Casimir bounds for V₃Cr as a square with coupled diagonals

Site 1 is Cr³⁺ (s = 3/2); sites 2, 3, 4 are V⁴⁺ (s = 1/2). H = Σ J Sᵢ·Sⱼ over 6 bonds (model values, cm⁻¹):
J = 60 on 2–3, 2–4, 3–4
J = 10 on 1–2, 1–3, 1–4
Bound E₀, the lowest of its 32 energies, by splitting H into solvable pieces.

Bounds are rounded outwards (lower ones down, upper ones up). Gaps come from the printed bounds.

If H is a sum of pieces, E₀ is at least the sum of their lowest eigenvalues. S(A) sums the spins on the sites A, so S(A)² = Σ s(s+1) + 2Σ Sᵢ·Sⱼ. Two such spins of sizes a and b, coupled to c (written a ⊗ b → c), have S(A)·S(B) = [c(c+1) − a(a+1) − b(b+1)]/2. Images are under the 6 symmetries generated by (3 4) and (2 3).

Minimizing each bond, E₀ ≥ −3×10×(1/2)×(3/2 + 1) − 3×60×(1/2)×(1/2 + 1) = −172.5. That would need S₂·S(1,3,4) = −1.25 − 2×0.75 = −2.75, below its minimum −1.75.

A star is a site with some of its neighbours. A linear program shares the couplings among stars:
  10 S₂·S(1,3,4) ≥ −10×(1/2)×(5/2 + 1) = −17.5; likewise S₃·S(1,2,4) and S₄·S(1,2,3)
  20 S₂·S(3,4) ≥ −20×(1/2)×(1 + 1) = −20; likewise S₃·S(2,4) and S₄·S(2,3)
Pairs in several pieces get their full J: 2×20 + 2×10 = 60 on 2–3 (and pairs equivalent by symmetry). So E₀ ≥ −3×17.5 − 3×20 = −112.5. No weights do better: ⟨Sᵢ·Sⱼ⟩ = −0.75 on 1–2, 1–3, 1–4; −0.5 on 2–3, 2–4, 3–4 obeys all such inequalities at this energy. But it makes S(2,3,4)² = 2.25 + 2×(−3×0.5) = −0.75, below its minimum 0.75.

Adding triangles and tetrahedra:
  5 S(1,2,3,4)² ≥ 0
  25 S(2,3,4)² ≥ 25×(1/2)×(3/2) = 18.75
Pairs in several pieces get their full J: 50 + 10 = 60 on 2–3. Subtract the squares' s(s+1) terms, 5×3.75 + 90×0.75 = 86.25. So E₀ ≥ 18.75 − 86.25 = −67.5. Bicliques such as S(1,2)·S(3,4) gain nothing.

S(A)², S(B)² and S(A)·S(B) commute, so mixed pieces are solvable too, bonded or not:
  10 S₁·S(2,3,4) + 30 S(2,3,4)² is least at 3/2 ⊗ 1/2 → 1: 10×(−1.25) + 30×0.75 = 10
Subtract the squares' s(s+1) terms, 90×0.75 = 67.5. So E₀ ≥ 10 − 67.5 = −57.5.

Any state's mean energy bounds E₀ from above. A collinear state with 2, 3 down frustrates 1–4, 2–3 and gives −2×15 − 2×7.5 + 7.5 + 15 = −22.5. In a coupled state Sᵢ acts as gᵢS(A) (projection theorem), with g = 1 at first. Joining A to B adds the energy K times the product S(A)·S(B), where K = Σ J gᵢgⱼ over the bonds between them:
  S₂ with S₃, 1/2 ⊗ 1/2 → 0: product (0 − 0.75 − 0.75)/2 = −0.75, K = 60, energy −45.
  S₁ with S₄, 3/2 ⊗ 1/2 → 1: product (2 − 3.75 − 0.75)/2 = −1.25, K = 10, energy −12.5.
So E₀ ≤ −45 − 12.5 = −57.5, with S = 1 carried by S(1,4).

method | certified E₀ | relative gap to −57.500
6 bonds | ≥ −172.500 | 200%
+ 16 stars | ≥ −112.500 | 95.7%
+ 5 triangles and tetrahedra | ≥ −67.500 | 17%
+ 3 bicliques | ≥ −67.500 | 17%
1 piece as above | ≥ −57.500 | 0
SDP, ⟨O†O⟩ ≥ 0 for O linear in the spins (2 moments, <0.1 s) | ≥ −70.626 | 23%
SDP, O quadratic (4 moments, <0.1 s) | ≥ −57.5001 | <0.001%
collinear | ≤ −22.500 | 61%
coupled | ≤ −57.500 | 0

The bounds meet: E₀ = −57.5 cm⁻¹ exactly, and the coupled state minimizes every piece of the last split at once.